Which solvable potential comes closest to a sum of two powers?

In the continuum in three dimensions, H = −∇² + V(r) (ħ = 1, mass ½), with V(r) = r − 1/r^(3/2). With n radial nodes, bound the levels (n = 2, ℓ = 1), (n = 0, ℓ = 4), (n = 3, ℓ = 0) and (n = 0, ℓ = 6) by pointwise comparison with solvable potentials. Errors, in brackets, are relative to the kinetic energy.

Bounds are rounded outwards (lower ones down, upper ones up). Errors and the gap come from the printed numbers.

Let U be V plus the centrifugal term. If U − W ≥ c everywhere, min–max puts each level above c plus W's level, and U − W ≤ c puts it below. Each c is proved in interval arithmetic, for rounded parameters. Only some of the forms tried are listed. On each side the last is the best, leaving aside any that barely improves on a simpler one. Errors are measured from the middle of the node count's interval.

For n = 2, ℓ = 1, U = r − 1/r^(3/2) + 2/r², and a validated node count gives 5.9327 < E < 5.9328, with a kinetic energy near 2.22.
- The Kratzer form, W = s(s − 1)/r² − b/r, has the level −b²/(2n + 2s)². With s = 1.99 and b = 10.4: W = 1.9701/r² − 10.4/r and U − W ≥ 6.274, tightest at r ≈ 3.1. Adding −(10.4/7.98)² ≈ −1.698 gives E ≥ 4.57 (61%).
- The Pöschl–Teller form, W = α²s(s − 1)/sinh²(αr) − α²b(b + 1) sech²(αr), has the level −α²(b − s − 2n)² if b > s + 2n. With α = 0.18, s = 1.61 and b = 15.4: W = 0.03182004/sinh²(0.18r) − 8.182944 sech²(0.18r) and U − W ≥ 8.9436, tightest at r ≈ 1.0 and 5.1. Adding −(0.18·9.79)² ≈ −3.1053 gives E ≥ 5.838 (4.3%).
- The oscillator form, W = s(s − 1)/r² + b²r², has the level b(4n + 2s + 1). With s = 2 and b = 0.345: W = 2/r² + 0.119025r² and U − W ≤ 1.988, tightest at r ≈ 4.4. Adding 0.345·13 ≈ 4.485 gives E ≤ 6.48 (25%).
- The trigonometric Rosen–Morse form, W = s(s − 1)α²/sin²(αr) − bα cot(αr), has the level −b²/(2n + 2s)² + α²(n + s)² inside a wall at π/α. With α = 0.35, s = 2.7 and b = 7.02: W = 0.562275/sin²(0.35r) − 2.457 cot(0.35r) and U − W ≤ 3.967, tightest at r ≈ 1.1 and 5.1. Adding 1.645² − (7.02/9.4)² ≈ 2.148 gives E ≤ 6.12 (8.4%).
- From above, the search found no gain from moving s away from 2 in the oscillator form.
The gap is 13%. This is how far the two best curves lie from U:
r | 0.68 | 1.5 | 4.6 | 5.6 | 6.6
probability inside r | 2% | 15% | 51% | 84% | 98%
Pöschl–Teller, below | 0.227 | 0.089 | 0.018 | 0.017 | 0.175
trigonometric Rosen–Morse, above | 0.733 | 0.119 | 0.033 | 0.043 | 0.650

For n = 0, ℓ = 4, U = r − 1/r^(3/2) + 20/r², and a validated node count gives 5.64533 < E < 5.64534, with a kinetic energy near 2.01.
- Kratzer, with s = 4.99 and b = 13.7: W = 19.9101/r² − 13.7/r and U − W ≥ 7.266, tightest at r ≈ 3.6. Adding −(13.7/9.98)² ≈ −1.884 gives E ≥ 5.38 (13%).
- Pöschl–Teller, with α = 0.14, s = 4.6 and b = 20.8: W = 0.324576/sinh²(0.14r) − 8.887424 sech²(0.14r) and U − W ≥ 10.78066, tightest at r ≈ 2.8. Adding −(0.14·16.2)² ≈ −5.14382 gives E ≥ 5.6368 (0.42%).
- Oscillator, with s = 5 and b = 0.367: W = 20/r² + 0.134689r² and U − W ≤ 1.722, tightest at r ≈ 3.9. Adding 0.367·11 ≈ 4.037 gives E ≤ 5.76 (5.7%).
- Trigonometric Rosen–Morse, with α = 0.27, s = 6.14 and b = 13.5: W = 2.30069484/sin²(0.27r) − 3.645 cot(0.27r) and U − W ≤ 4.1191, tightest at r ≈ 4.5. Adding 1.6578² − (13.5/12.28)² ≈ 1.5397 gives E ≤ 5.659 (0.68%).

For n = 3, ℓ = 0, U = r − 1/r^(3/2), and a validated node count gives 6.289 < E < 6.290, with a kinetic energy near 2.59.
- Kratzer, with s = 0.97 and b = 10.2: W = −0.0291/r² − 10.2/r and U − W ≥ 6.209, tightest at r ≈ 3.1. Adding −(10.2/7.94)² ≈ −1.650 gives E ≥ 4.55 (67%).
- Pöschl–Teller, with α = 0.4, s = 0.53 and b = 8.33: W = −0.039856/sinh²(0.4r) − 12.435024 sech²(0.4r) and U − W ≥ 5.684, tightest at r ≈ 0.11 and 4.4. Adding −(0.4·1.8)² ≈ −0.518 gives E ≥ 5.16 (44%).
- Oscillator, with s = 1 and b = 0.328: W = 0.107584r² and U − W ≤ 2.227, tightest at r ≈ 4.8. Adding 0.328·15 ≈ 4.920 gives E ≤ 7.15 (33%).
- Trigonometric Rosen–Morse, with α = 0.38, s = 1.53 and b = 4.91: W = 0.11709396/sin²(0.38r) − 1.8658 cot(0.38r) and U − W ≤ 4.201, tightest at r ≈ 0.60 and 5.5. Adding 1.7214² − (4.91/9.06)² ≈ 2.670 gives E ≤ 6.88 (23%).

For n = 0, ℓ = 6, U = r − 1/r^(3/2) + 42/r², and a validated node count gives 7.05131 < E < 7.05132, with a kinetic energy near 2.44.
- Kratzer, with s = 6.99 and b = 21.6: W = 41.8701/r² − 21.6/r and U − W ≥ 9.2, tightest at r ≈ 4.6. Adding −(21.6/13.98)² ≈ −2.387 gives E ≥ 6.81 (9.9%).
- Pöschl–Teller, with α = 0.11, s = 6.51 and b = 30: W = 0.43402821/sinh²(0.11r) − 11.253 sech²(0.11r) and U − W ≥ 13.72359, tightest at r ≈ 5.8. Adding −(0.11·23.49)² ≈ −6.67654 gives E ≥ 7.0470 (0.18%).
- Oscillator, with s = 7 and b = 0.33: W = 42/r² + 0.1089r² and U − W ≤ 2.1964, tightest at r ≈ 4.7. Adding 0.33·15 ≈ 4.9500 gives E ≤ 7.147 (3.9%).
- Trigonometric Rosen–Morse, with α = 0.21, s = 8.77 and b = 22.4: W = 3.00510189/sin²(0.21r) − 4.704 cot(0.21r) and U − W ≤ 5.29824, tightest at r ≈ 3.7. Adding 1.8417² − (22.4/17.54)² ≈ 1.76092 gives E ≤ 7.0592 (0.32%).

By these comparisons, the step from (n = 0, ℓ = 4) up to (n = 2, ℓ = 1) is between 0.17 and 0.49, which proves their order.